Raising a lower bound a few operators at a time: two O–O σ bonds and three lone pairs of cyclic ozone

Cyclic ozone (O₃, SMILES O1OO1, with its heavy atoms numbered from the left). Bond lengths in Å: O2–O3, O1–O3 1.37. We keep 10 electrons in 7 atom-centred combinations of RHF/def2-SVP orbitals, and freeze the other 14. They are 1 = s(O3), 2 = sp(O1→O3), 3 = sp(O3→O1), 4 = sp(O2→O3), 5 = sp(O3→O2), 6 = p(O2), 7 = p(O3).

Let a_p and b_p remove an up and a down electron from orbital p, and E_pq = a_p†a_q + b_p†b_q. Then H = Σ h_pq E_pq + ½ Σ (pq|rs) (E_pq E_rs − δ_qr E_ps) is defined by these rounded integrals, with h_pq = h_qp and (pq|rs) = (qp|rs) = (rs|pq). Any others are set to zero. That can drop small repulsion integrals. With that and the rounding, this H is only a model of the active space. Energies are in millihartree.
h11 = −6123, h22 = −4451, h33 = −6183, h44 = −5241, h55 = −6281, h66 = −4696, h77 = −5901, h12 = −171, h13 = −279, h14 = −112, h15 = −359, h23 = −430, h24 = −140, h25 = −170, h34 = −161, h35 = −238, h45 = −415, h67 = −90
(11|11) = 867, (11|22) = 370, (11|33) = 761, (11|44) = 369, (11|55) = 761, (11|66) = 317, (11|77) = 772, (22|22) = 957, (22|33) = 505, (22|44) = 380, (22|55) = 419, (22|66) = 358, (22|77) = 408, (33|33) = 954, (33|44) = 418, (33|55) = 811, (33|66) = 357, (33|77) = 783, (44|44) = 956, (44|55) = 504, (44|66) = 784, (44|77) = 407, (55|55) = 953, (55|66) = 407, (55|77) = 783, (66|66) = 833, (66|77) = 351, (77|77) = 833
(12|12) = 6, (13|13) = 107, (14|14) = 6, (15|15) = 107, (17|17) = 140, (23|23) = 15, (35|35) = 65, (37|37) = 57, (45|45) = 14, (46|46) = 57, (57|57) = 57
(11|12) = 27, (11|13) = −36, (11|14) = 27, (11|15) = −36, (11|23) = −13, (11|24) = 3, (11|25) = 4, (11|34) = 4, (11|35) = −26, (11|45) = −13, (11|67) = −7, (22|12) = −43, (22|13) = 66, (22|14) = −4, (22|15) = 6, (22|23) = 17, (22|25) = 8, (22|34) = 9, (22|35) = 36, (22|45) = 8, (22|67) = 3, (33|12) = 12, (33|13) = 81, (33|14) = 14, (33|15) = 8, (33|23) = 17, (33|24) = 5, (33|25) = 10, (33|34) = 6, (33|35) = 39, (44|12) = −4, (44|13) = 6, (44|14) = −43, (44|15) = 66, (44|23) = 8, (44|25) = 9, (44|34) = 8, (44|35) = 36, (44|45) = 17, (44|67) = 4, (55|12) = 14, (55|13) = 8, (55|14) = 12, (55|15) = 81, (55|24) = 5, (55|25) = 6, (55|34) = 10, (55|35) = 39, (55|45) = 17, (55|67) = 4, (66|12) = −6, (66|13) = 7, (66|14) = −37, (66|15) = 48, (66|23) = 6, (66|25) = 8, (66|34) = 4, (66|35) = 26, (66|67) = −3, (77|12) = 15, (77|13) = 25, (77|14) = 15, (77|15) = 25, (77|24) = 4, (77|25) = 6, (77|34) = 6, (77|35) = 18, (77|67) = −3
(12|13) = −13, (12|35) = −4, (13|15) = −33, (13|23) = 18, (13|34) = 3, (13|35) = 19, (14|15) = −13, (14|35) = −4, (15|25) = 3, (15|35) = 19, (15|45) = 18, (15|67) = 6, (16|17) = −5, (16|46) = −4, (17|27) = 5, (17|37) = 37, (17|46) = 9, (17|47) = 5, (17|56) = 7, (17|57) = 37, (23|35) = 7, (24|35) = 3, (35|45) = 7, (35|67) = 3, (37|46) = 4, (37|56) = 3, (37|57) = 14, (45|67) = 4, (46|47) = 5, (46|57) = 10, (56|57) = 5

E₀ is the lowest energy of this finite-basis H for 10 electrons with total spin 0. ⟨H⟩ is linear in the moments γ_pq = ⟨E_pq⟩ and Γ(pq|rs) = ⟨E_pq E_rs⟩ − δ_qr γ_ps, the spin-free one- and two-electron reduced density matrices (RDMs). As H is real, we can take the state to be real, with γ_pq = γ_qp and Γ(pq|rs) = Γ(rs|pq) = Γ(qp|sr). Minimizing ⟨H⟩ over all values of the moments that meet a chosen set of necessary conditions is a semidefinite program, and gives a lower bound (the variational 2-RDM method, or bootstrap).

Our operators are the excitations E_pq, the triplet excitations M_pq = √6 b_p†a_q, the singlet pairs S_pq = b_q a_p + b_p a_q, the triplet pairs T_pq = √6 a_q a_p, the hole pairs S† and T†, and c_p = √2 a_p and c†. The square roots only clear fractions. Averaging a state over all directions of its spin leaves γ and Γ unchanged, so we always do so, for trial states too. Then γ and Γ determine the averages of our operators' products. Normal ordering gives
⟨S_pq†S_rs⟩ = Γ(pr|qs) + Γ(ps|qr)
⟨T_pq†T_rs⟩ = Γ(pr|qs) − Γ(ps|qr)
For holes, add 2δ_pq w_rs + 2δ_rs w_pq − δ_ps w_rq − δ_rq w_ps to each Γ(pq|rs), where w = δ − γ.

The N-representability conditions that we impose are:
- Sum rules, two for the number of electrons and one for the total spin: Σ γ_pp = 10, Σ_r Γ(pq|rr) = 9γ_pq and Σ_r Γ(pr|rq) = −3γ_pq.
- Box bounds: 0 ≤ γ_pp ≤ 2, 0 ≤ Γ(pp|qq) ≤ 4, and any other γ is within ±1 and Γ within ±2.
- ⟨A†A⟩ ≥ 0 for each single operator A above.
- The square O†O has ⟨O†O⟩ ≥ 0 for every real combination O of the operators in a chosen basis, so that their moment matrix ⟨A†B⟩ is positive semidefinite. It has a block for each type of operator, and the constant 1 counts as type E. Complete blocks give the P (S, T), Q (S†, T†) and G (E, M) conditions.

This H is small enough to diagonalize, so we do that first. To make a trial state, we take the main kets of the exact lowest state, and optimize and round their amplitudes. This trial state, which we don't normalize, gives an upper bound. In its kets, pq creates the singlet pair a_p†b_q† + a_q†b_p†, and pp creates a_p†b_p†.
ψ = 50|11 23 45 66 77⟩ + 37|11 22 45 66 77⟩ + 37|11 23 44 66 77⟩ + 36|11 23 55 66 77⟩ + 36|11 33 45 66 77⟩ + 33|11 22 55 66 77⟩ + 33|11 33 44 66 77⟩ + 23|11 22 44 66 77⟩ + 23|11 33 55 66 77⟩ − 4|11 22 34 66 77⟩ − 4|11 25 44 66 77⟩ − 3|11 22 35 66 77⟩ + 3|11 24 35 66 77⟩ − 3|11 35 44 66 77⟩ − 3|22 33 45 66 77⟩ − 3|23 44 55 66 77⟩ + 2|11 24 33 66 77⟩ + 2|11 24 55 66 77⟩ − 2|12 33 45 66 77⟩ − 2|12 33 55 66 77⟩ − 2|13 22 44 66 77⟩ − 2|13 22 45 66 77⟩ − 2|14 33 55 66 77⟩ − 2|15 22 44 66 77⟩ − 2|15 23 44 66 77⟩ − 2|22 33 44 66 77⟩ − 2|22 33 55 66 77⟩ − 2|22 44 55 66 77⟩ − 2|33 44 55 66 77⟩ − |11 22 33 45 66⟩ − |11 23 44 55 66⟩ − |11 23 44 55 77⟩ − |14 23 55 66 77⟩
Its energy is U ≈ −33104.901, and its correlation energy, counted from the determinant of its most occupied natural orbitals, is 79. The orbitals hold 1.99, 1.01, 0.99, 1.01, 0.99, 2.00 and 2.00 electrons, each rounded separately. By the gap we mean U minus the lower bound, and by a gain or loss a rise or fall of the lower bound. We also solve with complete blocks beforehand, and use that bound and E₀ to judge our progress and decide when to stop.

We start from 148 operators, and add 4 by a quick search that, after each solve, takes the candidate with the highest estimated gain per operator. That gives this basis:
Complete blocks: E, M, S, T
Block S†: S11†, S33†, S55†, S77†
The bound is then −33125.41.

At each step we look for single operators or small groups that would rule out the current minimizer, and shortlist them, mainly by cheap estimates that use ψ. We try each candidate by solving again, and keep the one that raises the bound most per operator. Those that we show or work through are picked afterwards: the winner, and a sample that favours large gains and violations. Choices are made before rounding, and ties or very near ties are broken arbitrarily. Gains, losses and computed bounds follow from the rounded gaps, so a very small gain or loss shows as zero. Moments, matrix entries, weights and other diagnostics are each rounded from unrounded values, so they can disagree in the last digits, or show as zero when small. Numbers are computed in floating point unless they are called proved. Proved bounds are rounded outwards, and the windows between them come from the printed numbers, as do percentages. By the minimizer we mean the optimal moments, taken near their analytic centre if they aren't unique.

The dual solution is a certificate: it writes ⟨H⟩ as the bound plus nonnegative terms, such as weighted squares. A term's slack is its value in ψ, so the slacks add up to the gap and show where the bound, or ψ, falls short. In a tight certificate, an operator's square can therefore have a large weight only if the operator nearly annihilates ψ. A certificate's split into squares isn't unique, so squares that we quote in different places can come from different splits. If a square averages to −v at the minimizer, forcing it up to zero should raise the bound by about kv²/2, where k is its stiffness. A new operator often gains more than that, since it allows other squares too. One extra solve gives the stiffness of every square: 1/k = gᵀ(∇²Φ)⁻¹g, where g is the gradient of that average with respect to the independent moments, and Φ = −μ Σ log det is the interior-point solver's barrier, summed over the blocks and scalar inequalities, at the central path's point with μ = gap/200.

Step 1. The gap is 20.51. We try 20 candidates, and show 9.
Terms with most slack, taking at most one from each block: the square of S11† + 0.62 S77† + 0.22 S33† + 0.21 S55† with weight 96 has 2.4; the square of E33 + 0.91 E22 + 0.91 E13 − 3.28 + … with weight 88 has 1.8.
(a) The minimizer has γ55 = 1.016 (0.994 in ψ) and Γ(15|15) = −0.040 (−0.028 in ψ; coefficient 107 in ⟨H⟩, counting every term with this moment). For A = S11†, B = S55†, C = S45† and D = S33†,
⟨A†A⟩ = 4 − 4γ11 + 2Γ(11|11) = 0.021
⟨A†B⟩ = 2Γ(15|15) = −0.080, ⟨B†B⟩ = 4 − 4γ55 + 2Γ(55|55) = 0.699
⟨A†C⟩ = 2Γ(14|15) = 0.082, ⟨B†C⟩ = −2γ45 + 2Γ(45|55) = −0.936, ⟨C†C⟩ = 2 − γ44 − γ55 + Γ(44|55) + Γ(45|54) = 1.256
⟨A†D⟩ = 2Γ(13|13) = −0.08, ⟨B†D⟩ = 2Γ(35|35) = −0.08, ⟨C†D⟩ = 2Γ(34|35) = 0.00, ⟨D†D⟩ = 4 − 4γ33 + 2Γ(33|33) = 0.72
So O = A + B + 0.7C + 0.2D has ⟨O†O⟩ = −0.055, against 0.028 in ψ.
Adding S45† would give the enlarged matrix the lowest eigenvalue −0.029, whose eigenvector's square has stiffness 600, which suggests a gain of 0.25. It gains 0.55.
(b) The minimizer has Γ(37|57) = −0.07 (0.00 in ψ; coefficient 28 in ⟨H⟩) and Γ(77|77) = 1.96 (2.00 in ψ). For A = S77†, B = S11† and C = S35†,
⟨A†A⟩ = 4 − 4γ77 + 2Γ(77|77) = 0.02
⟨A†B⟩ = 2Γ(17|17) = 0.022, ⟨B†B⟩ = 4 − 4γ11 + 2Γ(11|11) = 0.02
⟨A†C⟩ = 2Γ(37|57) = −0.14, ⟨B†C⟩ = 2Γ(13|15) = 0.09, ⟨C†C⟩ = 2 − γ33 − γ55 + Γ(33|55) + Γ(35|53) = 0.44
So O = A − 0.8B + 0.4C has ⟨O†O⟩ = −0.10, against 0.078 in ψ.
Adding S35† would give eigenvalue −0.055 and stiffness 560, so we expect 0.85. It gains 2.39.
Gains from other candidates: S14† → 0.36; S23† → 0.56; S24† → 1.98; S34† → 1.76; S66† → 1.53; T23† and T24† → 0.46; T24† and T45† → 1.17.
We keep S35†, which puts a singlet pair into sp(O3→O1) and sp(O3→O2). The new certificate has S35† in the square of S11† − 0.24 S77† − 0.14 S35† + 0.1 S33† + …, with weight 123, and its cross terms with S35† supply 16 of the coefficient 28 of Γ(37|57) in ⟨H⟩.

Step 2. The gap is 18.12. We try 19 candidates, and show 7.
(a) The minimizer has Γ(77|77) = 1.969 (2.000 in ψ) and Γ(27|47) = −0.034 (0.000 in ψ; coefficient 0 in ⟨H⟩). For A = S11†, B = S77† and C = S24†,
⟨A†A⟩ = 4 − 4γ11 + 2Γ(11|11) = 0.021
⟨A†B⟩ = 2Γ(17|17) = 0.0133, ⟨B†B⟩ = 4 − 4γ77 + 2Γ(77|77) = 0.028
⟨A†C⟩ = 2Γ(12|14) = 0.060, ⟨B†C⟩ = 2Γ(27|47) = −0.067, ⟨C†C⟩ = 2 − γ22 − γ44 + Γ(22|44) + Γ(24|42) = 0.44
So O = A − 0.9B − 0.3C has ⟨O†O⟩ = −0.013, against 0.044 in ψ.
Adding S24† would give eigenvalue −0.0092 and stiffness 790, so we expect 0.03. It gains 0.17.
(b) The minimizer has Γ(46|46) = −0.10 (−0.01 in ψ; coefficient 57 in ⟨H⟩). For A = S66†, B = S44† and C = S45†,
⟨A†A⟩ = 4 − 4γ66 + 2Γ(66|66) = 0
⟨A†B⟩ = 2Γ(46|46) = −0.20, ⟨B†B⟩ = 4 − 4γ44 + 2Γ(44|44) = 0.68
⟨A†C⟩ = 2Γ(46|56) = 0.18, ⟨B†C⟩ = −2γ45 + 2Γ(44|45) = −0.94, ⟨C†C⟩ = 2 − γ44 − γ55 + Γ(44|55) + Γ(45|54) = 1.26
So O = A + 0.8B + 0.4C has ⟨O†O⟩ = −0.14, against 0.051 in ψ.
Adding S44†, S45† and S66† would give eigenvalue −0.10 and stiffness 390, so we expect 2.0. They gain 4.46, and separately they gain 0.01, 0.48 and 1.44.
Gains from other candidates: S13† → 0.42; S34† → 0.06; S45† → 0.48; S66† → 1.44; T24† and T45† → 1.22.
We keep S44†, S45† and S66†. The operator S45† + S55† puts an electron into the bonding combination of sp(O2→O3) and sp(O3→O2), φ4 + φ5 (where φ_p is orbital p), which already holds 1.95 electrons. So its square averages to only 0.086 in ψ, against 1.3 for S45† alone. The new certificate has S45† in the square of S45† + 0.71 S44† + 0.68 S55† + 0.23 S11† + …, with weight 57, and its cross terms with S45† supply −316 of the coefficient −830 of γ45 in ⟨H⟩.

Step 3. The gap is 13.66. We try 16 candidates, and show 8.
Slack in each block or other part of the certificate, leaving out any that rounds to zero: single operators 0.4, E 5.8, M 4.0, S 0.3, S† 3.2.
Terms with most slack: the square of S11† + 0.94 S77† + 0.36 S55† + 0.35 S66† + … with weight 64 has 2.1; the square of E33 + 0.9 E13 + 0.59 E15 − 3.29 + … with weight 91 has 1.3.
(a) The minimizer has Γ(24|24) = −0.027 (0.002 in ψ; coefficient 0 in ⟨H⟩) and Γ(34|35) = 0.024 (0.000 in ψ; coefficient 0 in ⟨H⟩). For A = S44†, B = S22†, C = S33† and D = S45†,
⟨A†A⟩ = 4 − 4γ44 + 2Γ(44|44) = 0.695
⟨A†B⟩ = 2Γ(24|24) = −0.054, ⟨B†B⟩ = 4 − 4γ22 + 2Γ(22|22) = 0.685
⟨A†C⟩ = 2Γ(34|34) = −0.030, ⟨B†C⟩ = 2Γ(23|23) = 0.692, ⟨C†C⟩ = 4 − 4γ33 + 2Γ(33|33) = 0.730
⟨A†D⟩ = −2γ45 + 2Γ(44|45) = −0.931, ⟨B†D⟩ = 2Γ(24|25) = 0.029, ⟨C†D⟩ = 2Γ(34|35) = 0.049, ⟨D†D⟩ = 2 − γ44 − γ55 + Γ(44|55) + Γ(45|54) = 1.258
So O = A + 0.7B − 0.7C + 0.7D has ⟨O†O⟩ = −0.030, against 0.037 in ψ.
Adding S22† would give eigenvalue −0.023 and stiffness 290, so we expect 0.08. It gains 0.14.
(b) The minimizer has γ22 = 1.018 (1.010 in ψ) and γ33 = 1.000 (0.995 in ψ). For A = T23† and B = T24†,
⟨A†A⟩ = 6 − 3γ22 − 3γ33 + Γ(22|33) − Γ(23|32) = 0
⟨A†B⟩ = −3γ34 + Γ(22|34) − Γ(23|42) = −0.14, ⟨B†B⟩ = 6 − 3γ22 − 3γ44 + Γ(22|44) − Γ(24|42) = 1.41
So O = A + 0.1B has ⟨O†O⟩ = −0.014, against 0.0047 in ψ.
Adding T23† and T24† would give eigenvalue −0.014 and stiffness 8800, so we expect 0.86. They gain 0.94.
(c) The minimizer has Γ(17|57) = −0.007 (0.000 in ψ; coefficient 74 in ⟨H⟩) and γ55 = 1.006 (0.994 in ψ). For A = S15† and B = S77†,
⟨A†A⟩ = 2 − γ11 − γ55 + Γ(11|55) + Γ(15|51) = 0.0016
⟨A†B⟩ = 2Γ(17|57) = −0.0137, ⟨B†B⟩ = 4 − 4γ77 + 2Γ(77|77) = 0.025
So O = A + 0.5B has ⟨O†O⟩ = −0.0059, against 0.0036 in ψ.
Adding S15† would give eigenvalue −0.020 and stiffness 1300, so we expect 0.26. It gains 0.47.
Gains from other candidates: S12† → 0.26; S14†, S15† and S23† → 1.50; S23† → 0.76; S24† → 0.19; T23†, T45† and T67† → 0.73.
We keep S23†, which puts a singlet pair into sp(O1→O3) and sp(O3→O1). The operator S23† + S33† puts an electron into the bonding combination of sp(O1→O3) and sp(O3→O1), φ2 + φ3, which already holds 1.95 electrons. So its square averages to only 0.086 in ψ, against 1.3 for S23† alone. The new certificate has S23† in the square of S11† + 0.65 S33† + 0.4 S23† − 0.22 S45† + …, with weight 50.

Step 4. The gap is 12.90. We try 14 candidates, and show 10.
(a) The minimizer has Γ(13|43) = −0.020 (0.001 in ψ; coefficient 6 in ⟨H⟩). For A = S14†, B = S33† and C = S23†,
⟨A†A⟩ = 2 − γ11 − γ44 + Γ(11|44) + Γ(14|41) = 0.006
⟨A†B⟩ = 2Γ(13|43) = −0.040, ⟨B†B⟩ = 4 − 4γ33 + 2Γ(33|33) = 0.732
⟨A†C⟩ = Γ(12|43) + Γ(13|42) = 0.026, ⟨B†C⟩ = −2γ23 + 2Γ(23|33) = −0.954, ⟨C†C⟩ = 2 − γ22 − γ33 + Γ(22|33) + Γ(23|32) = 1.261
So O = A + 0.8B + 0.6C has ⟨O†O⟩ = −0.020, against 0.014 in ψ.
Adding S14† would give eigenvalue −0.015 and stiffness 2200, so we expect 0.25. It gains 0.55.
(b) The minimizer has Γ(12|12) = −0.048 (−0.028 in ψ; coefficient 6 in ⟨H⟩) and γ22 = 1.018 (1.010 in ψ). For A = S22†, B = S11† and C = S23†,
⟨A†A⟩ = 4 − 4γ22 + 2Γ(22|22) = 0.685
⟨A†B⟩ = 2Γ(12|12) = −0.096, ⟨B†B⟩ = 4 − 4γ11 + 2Γ(11|11) = 0.018
⟨A†C⟩ = −2γ23 + 2Γ(22|23) = −0.936, ⟨B†C⟩ = 2Γ(12|13) = 0.102, ⟨C†C⟩ = 2 − γ22 − γ33 + Γ(22|33) + Γ(23|32) = 1.261
So O = A + 0.8B + 0.7C has ⟨O†O⟩ = −0.035, against 0.013 in ψ.
Adding S22† would give eigenvalue −0.029 and stiffness 590, so we expect 0.25. It gains 0.79.
Gains from other candidates: S13† → 0.51; S15† → 0.48; S24† → 0.27; S25† → 0.12; S67† → 0.04; T23† and T24† → 0.72; T23† and T34† → 0.46; T23† and T45† → 0.49.
We keep S22†, which puts a singlet pair into sp(O1→O3). The operator S22† + S23† puts an electron into the bonding combination of sp(O1→O3) and sp(O3→O1), φ2 + φ3, which already holds 1.95 electrons. So its square averages to only 0.088 in ψ, against 0.72 for S22† alone. The new certificate has S22† in the square of S23† + 0.74 S22† + 0.63 S33† + 0.25 S11† + …, with weight 58, and its cross terms with S22† supply −171 of the coefficient −860 of γ23 in ⟨H⟩.

Step 5. The gap is 12.11. We try 13 candidates, and show 8.
The off-diagonal moments that lower the minimizer's energy most, relative to ψ, are γ15 = 0.004 (−0.001 in ψ; coefficient −718 in ⟨H⟩), γ24 = 0.070 (0.059 in ψ; coefficient −280 in ⟨H⟩) and Γ(57|57) = −0.05 (−0.01 in ψ; coefficient 57 in ⟨H⟩).
add | lowest eigenvector of the enlarged matrix | eigenvalue −v | eigenvector's square in ψ | k | kv²/2 | gain
S12† | 0.7 S12† + 0.4 S55† + 0.4 S45† + 0.3 S11† + … | −0.015 | 0.0089 | 1900 | 0.21 | 0.48
S13† | 0.7 S13† + 0.6 S77† + 0.3 S55† + 0.2 S45† + … | −0.019 | 0.017 | 1700 | 0.31 | 0.49
S14† | 0.7 S14† + 0.4 S33† + 0.4 S23† + 0.3 S11† + … | −0.012 | 0.0072 | 2300 | 0.17 | 0.43
S15† | 0.7 S15† + 0.5 S77† + 0.3 S33† + 0.2 S23† + … | −0.017 | 0.015 | 1800 | 0.26 | 0.45
S67† | 0.7 S67† + 0.4 S22† + 0.4 S77† + 0.4 S23† + … | −0.0061 | 0.0040 | 530 | 0.01 | 0.02
T23†, T24† | T23† + 0.08 T24† | −0.0088 | 0.0033 | 16000 | 0.62 | 0.40
T23†, T34† | T23† − 0.07 T34† | −0.0066 | 0.0047 | 18000 | 0.39 | 0.21
T24†, T45† | T45† − 0.08 T24† | −0.0093 | 0.0034 | 13000 | 0.56 | 0.38
We keep S13†, which puts a singlet pair into s(O3) and sp(O3→O1). To see why S13† and S22† go together, note that S13†|13 22 45 66 77⟩ = −S22†|11 33 45 66 77⟩. These kets have amplitudes −2 and 36 in ψ, so they cancel in S13† − 0.056 S22†. Its square averages to 0.0023 in ψ, against 0.0039 for S13† alone. The new certificate has S13† in the square of S13† + 0.58 S45† + 0.55 S55† + 0.47 S77† − 0.11 S22† + …, with weight 27, and its cross terms with S13† supply 50 of the coefficient 74 of Γ(17|37) in ⟨H⟩.

Step 6. The gap is 11.62. We try 13 candidates, and show 7.
(a) The minimizer has Γ(25|34) = 0.026 (0.005 in ψ; coefficient 0 in ⟨H⟩) and γ55 = 1.004 (0.994 in ψ). For A = T23† and B = T45†,
⟨A†A⟩ = 6 − 3γ22 − 3γ33 + Γ(22|33) − Γ(23|32) = 0.000
⟨A†B⟩ = Γ(24|35) − Γ(25|34) = −0.015, ⟨B†B⟩ = 6 − 3γ44 − 3γ55 + Γ(44|55) − Γ(45|54) = 0.001
So O = A + B has ⟨O†O⟩ = −0.029, against 0.0051 in ψ.
Adding T23† and T45† would give eigenvalue −0.014 and stiffness 2700, so we expect 0.26. They gain 0.31.
(b) The minimizer has Γ(17|57) = −0.009 (0.000 in ψ; coefficient 74 in ⟨H⟩) and Γ(77|77) = 1.981 (2.000 in ψ). For A = S15†, B = S77† and C = S33†,
⟨A†A⟩ = 2 − γ11 − γ55 + Γ(11|55) + Γ(15|51) = 0.002
⟨A†B⟩ = 2Γ(17|57) = −0.017, ⟨B†B⟩ = 4 − 4γ77 + 2Γ(77|77) = 0.026
⟨A†C⟩ = 2Γ(13|53) = −0.03, ⟨B†C⟩ = 2Γ(37|37) = −0.09, ⟨C†C⟩ = 4 − 4γ33 + 2Γ(33|33) = 0.73
So O = A + 0.7B + 0.1C has ⟨O†O⟩ = −0.020, against 0.0093 in ψ.
Adding S15† would give eigenvalue −0.021 and stiffness 2300, so we expect 0.51. It gains 0.89.
(c) The minimizer has γ33 = 1.002 (0.995 in ψ) and γ22 = 1.014 (1.010 in ψ). For A = T23† and B = T24†,
⟨A†A⟩ = 6 − 3γ22 − 3γ33 + Γ(22|33) − Γ(23|32) = 0.000
⟨A†B⟩ = −3γ34 + Γ(22|34) − Γ(23|42) = −0.117, ⟨B†B⟩ = 6 − 3γ22 − 3γ44 + Γ(22|44) − Γ(24|42) = 1.42
So O = A + 0.1B has ⟨O†O⟩ = −0.0092, against 0.0047 in ψ.
Adding T23† and T24† would give eigenvalue −0.0091 and stiffness 17000, so we expect 0.70. They gain 0.40.
Gains from other candidates: S12† → 0.21; S14† → 0.36; T23† and T34† → 0.21; T23†, T45† and T67† → 0.39.
We keep S15†, which puts a singlet pair into s(O3) and sp(O3→O2). Note that S15†|15 23 44 66 77⟩ = S45†|11 23 45 66 77⟩. These kets have amplitudes −2 and 50 in ψ, so they cancel in S15† + 0.04 S45†. Its square averages to 0.0025 in ψ, against 0.0042 for S15† alone. The new certificate has S15† in the square of S15† − 0.61 S13† + 0.23 S77† + 0.07 S45† + …, with weight 75, and its cross terms with S15† supply 70 of the coefficient 74 of Γ(17|57) in ⟨H⟩.

Step 7. The gap is 10.73. We try 13 candidates, and show 8.
(a) The minimizer has Γ(37|57) = −0.030 (−0.001 in ψ; coefficient 28 in ⟨H⟩) and Γ(77|77) = 1.981 (2.000 in ψ). For A = S77†, B = S35†, C = S25† and D = S22†,
⟨A†A⟩ = 4 − 4γ77 + 2Γ(77|77) = 0.0252
⟨A†B⟩ = 2Γ(37|57) = −0.0596, ⟨B†B⟩ = 2 − γ33 − γ55 + Γ(33|55) + Γ(35|53) = 0.428
⟨A†C⟩ = 2Γ(27|57) = 0.0328, ⟨B†C⟩ = −γ23 + Γ(23|55) + Γ(25|53) = −0.475, ⟨C†C⟩ = 2 − γ22 − γ55 + Γ(22|55) + Γ(25|52) = 0.568
⟨A†D⟩ = 2Γ(27|27) = −0.075, ⟨B†D⟩ = 2Γ(23|25) = 0.019, ⟨C†D⟩ = −2γ25 + 2Γ(22|25) = −0.005, ⟨D†D⟩ = 4 − 4γ22 + 2Γ(22|22) = 0.70
So O = A + 0.7B + 0.5C + 0.1D has ⟨O†O⟩ = −0.012, against 0.034 in ψ.
Adding S25† would give eigenvalue −0.014 and stiffness 1600, so we expect 0.16. It gains 0.64.
(b) The minimizer has γ33 = 1.002 (0.995 in ψ). For A = T23† and B = T24†,
⟨A†A⟩ = 6 − 3γ22 − 3γ33 + Γ(22|33) − Γ(23|32) = 0.001
⟨A†B⟩ = −3γ34 + Γ(22|34) − Γ(23|42) = −0.117, ⟨B†B⟩ = 6 − 3γ22 − 3γ44 + Γ(22|44) − Γ(24|42) = 1.43
So O = A + 0.1B has ⟨O†O⟩ = −0.0081, against 0.0047 in ψ.
Adding T23† and T24† would give eigenvalue −0.0090 and stiffness 16000, so we expect 0.65. They gain 0.37.
(c) The minimizer has γ55 = 1.003 (0.994 in ψ) and γ44 = 1.016 (1.010 in ψ). For A = T45† and B = T24†,
⟨A†A⟩ = 6 − 3γ44 − 3γ55 + Γ(44|55) − Γ(45|54) = 0.002
⟨A†B⟩ = 3γ25 + Γ(24|45) − Γ(25|44) = 0.125, ⟨B†B⟩ = 6 − 3γ22 − 3γ44 + Γ(22|44) − Γ(24|42) = 1.43
So O = A − 0.1B has ⟨O†O⟩ = −0.0087, against 0.0047 in ψ.
Adding T24† and T45† would give eigenvalue −0.0089 and stiffness 13000, so we expect 0.51. They gain 0.34.
Gains from other candidates: S12† → 0.21; S24† → 0.35; S24†, S25† and S34† → 1.49; S34† → 0.56; T23†, T45† and T67† → 0.34.
We keep S25†, which puts a singlet pair into sp(O1→O3) and sp(O3→O2). The operator S25† + S35† puts an electron into the bonding combination of sp(O1→O3) and sp(O3→O1), φ2 + φ3, which already holds 1.95 electrons. So its square averages to only 0.057 in ψ, against 0.56 for S25† alone. The new certificate has S25† in the square of S15† + 0.7 S55† + 0.67 S45† + 0.37 S25† + 0.35 S35† + …, with weight 81.

Step 8. The gap is 10.09. We try 12 candidates, and show 7.
Slack by part: E 3.8, M 2.6, S 0.3, S† 3.4.
add | eigenvector | −v | in ψ | k | kv²/2 | gain
S14† | 0.6 S14† − 0.4 S77† + 0.4 S33† + 0.3 S11† + … | −0.0043 | 0.0051 | 2600 | 0.02 | 0.12
S34† | 0.7 S77† + 0.4 S34† + 0.4 S35† + 0.3 S33† + … | −0.016 | 0.017 | 1200 | 0.15 | 0.51
S67† | 0.6 S67† + 0.4 S77† + 0.3 S44† + 0.3 S22† + … | −0.010 | 0.0040 | 570 | 0.03 | 0.10
T23†, T24† | T23† + 0.08 T24† | −0.0085 | 0.0034 | 17000 | 0.61 | 0.35
T23†, T34† | T23† − 0.07 T34† | −0.0065 | 0.0048 | 19000 | 0.40 | 0.18
T24†, T45† | T45† − 0.08 T24† | −0.0073 | 0.0035 | 14000 | 0.37 | 0.28
T25†, T45† | T45† + 0.07 T25† | −0.0051 | 0.0049 | 15000 | 0.20 | 0.13
We keep S34†, which puts a singlet pair into sp(O3→O1) and sp(O2→O3). The operator S34† + S35† puts an electron into the bonding combination of sp(O2→O3) and sp(O3→O2), φ4 + φ5, which already holds 1.95 electrons. So its square averages to only 0.057 in ψ, against 0.56 for S34† alone. The new certificate has S34† in the square of S13† + 0.66 S33† + 0.66 S23† + 0.56 S35† + 0.31 S34† + …, with weight 70.

Step 9. The gap is 9.58. We try 12 candidates, and show 8.
Terms with most slack: the square of S77† + 0.79 S11† + 0.76 S13† + 0.75 S15† + … with weight 47 has 1.9; the square of M33 − 0.83 M55 + 0.57 M22 − 0.56 M44 + … with weight 37 has 1.0; the square of E33 + 0.7 E77 + 0.62 E11 − 4.49 + … with weight 382 has 0.8.
(a) The minimizer has Γ(66|77) = 3.964 (3.999 in ψ) and Γ(46|57) = −0.019 (0.000 in ψ; coefficient 20 in ⟨H⟩). For A = S67†, B = S44† and C = S45†,
⟨A†A⟩ = 2 − γ66 − γ77 + Γ(66|77) + Γ(67|76) = 0.005
⟨A†B⟩ = 2Γ(46|47) = 0.0075, ⟨B†B⟩ = 4 − 4γ44 + 2Γ(44|44) = 0.705
⟨A†C⟩ = Γ(46|57) + Γ(47|56) = −0.0263, ⟨B†C⟩ = −2γ45 + 2Γ(44|45) = −0.935, ⟨C†C⟩ = 2 − γ44 − γ55 + Γ(44|55) + Γ(45|54) = 1.257
So O = A + 0.7B + 0.54C has ⟨O†O⟩ = −0.0078, against 0.0050 in ψ.
Adding S67† would give eigenvalue −0.011 and stiffness 470, so we expect 0.03. It gains 0.09.
(b) The minimizer has Γ(27|47) = −0.027 (0.000 in ψ; coefficient 0 in ⟨H⟩) and Γ(12|14) = 0.017 (0.001 in ψ; coefficient 0 in ⟨H⟩). For A = S11†, B = S77†, C = S24† and D = S25†,
⟨A†A⟩ = 4 − 4γ11 + 2Γ(11|11) = 0.014
⟨A†B⟩ = 2Γ(17|17) = 0.0113, ⟨B†B⟩ = 4 − 4γ77 + 2Γ(77|77) = 0.019
⟨A†C⟩ = 2Γ(12|14) = 0.034, ⟨B†C⟩ = 2Γ(27|47) = −0.053, ⟨C†C⟩ = 2 − γ22 − γ44 + Γ(22|44) + Γ(24|42) = 0.415
⟨A†D⟩ = 2Γ(12|15) = −0.028, ⟨B†D⟩ = 2Γ(27|57) = 0.047, ⟨C†D⟩ = −γ45 + Γ(22|45) + Γ(24|52) = −0.472, ⟨D†D⟩ = 2 − γ22 − γ55 + Γ(22|55) + Γ(25|52) = 0.572
So O = A − B − 0.7C − 0.4D has ⟨O†O⟩ = −0.021, against 0.041 in ψ.
Adding S24† would give eigenvalue −0.015 and stiffness 1200, so we expect 0.14. It gains 0.34.
Gains from other candidates: T23† and T24† → 0.33; T23† and T25† → 0.13; T23† and T34† → 0.18; T23† and T45† → 0.24; T24† and T45† → 0.26; T25† and T45† → 0.12.
We keep S24†, which puts a singlet pair into sp(O1→O3) and sp(O2→O3). Note that S24†|11 23 55 66 77⟩ = −S25†|11 23 45 66 77⟩. These kets have amplitudes 36 and 50 in ψ, so they cancel in S24† + 0.72 S25†. Its square averages to 0.042 in ψ, against 0.43 for S24† alone. The new certificate has S24† in the square of S35† + 0.99 S13† + 0.91 S15† + 0.66 S25† + 0.55 S24† + …, with weight 28.

Step 10. The gap is 9.24. We try 27 candidates, and show 4.
Gains from some candidates: S14† → 0.16; T23† and T24† → 0.29; T23† and T45† → 0.18; T25† and T45† → 0.10.
A larger group can help where its members can't. So when progress is slow, we may also add many of a block's operators at once, and repeatedly drop those that the certificate needs least. Of the groups along the way that are small enough for one step (never over 14) and keep over 15% of the gain that the pruning starts with, we take the one that gains most per operator. Blocks that are hardly violated or lack fewer than four operators are left out. A dash means that the operators added gain too little to be worth pruning, or that pruning left no such group.
block | lowest eigenvalue if complete | missing operators | gain from all | group left by pruning | its gain | per operator
S† | −0.011 | 13 | 0.75 | S14†, S17† | 0.16 | 0.080
T† | −0.020 | 21 | 2.06 | T23†, T24†, T45† | 1.03 | 0.34
We keep T23†, T24† and T45†.

With 14 operators added, the bound is −33113.11 and the gap is 8.21. We stop here, because little is left to gain in this way.

To judge what completing one block would gain, we can add up kv²/2 over the negative eigenvectors that it would have at the last minimizer:
block | lowest eigenvalue | Σ kv²/2 | gain
S† | −0.0088 | 0.11 | 0.52
T† | −0.014 | 0.18 | 1.03
Completing every block, which gives all of P, Q and G, would leave a gap of 6.74. Adding the T1 and T2 conditions as well, ⟨O†O + OO†⟩ ≥ 0 for every cubic O, would leave 3.21.

The sum-of-squares certificate for the conditions that we chose, rounded to rational numbers and verified in exact arithmetic, proves E₀ ≥ −33113.11. These are some of its main squares:
weight | operator | slack
330 | E33 + 0.66 E77 + 0.57 E11 − 3.85 + … | 0.6
304 | E22 + 0.4 E32 − 0.36 E23 − 1 + … | 0.6
168 | E55 + 0.54 E45 − 0.51 E54 − 1.95 + … | 0.4
30 | M45 + 0.78 M55 + 0.68 M13 − 0.51 M54 + … | 0.3
28 | M33 + 0.84 M23 + 0.58 M15 − 0.52 M32 + … | 0.3
17 | M32 + 0.85 M22 + 0.63 M54 + 0.56 M44 + … | 0.2

With the trial state, we have proved −33113.11 ≤ E₀ ≤ −33104.90, a window of 8.21, or 10% of ψ's correlation energy. Our earlier diagonalization gave E₀ ≈ −33107.99, so the lower bound is off by 5.12 and the upper by 3.09.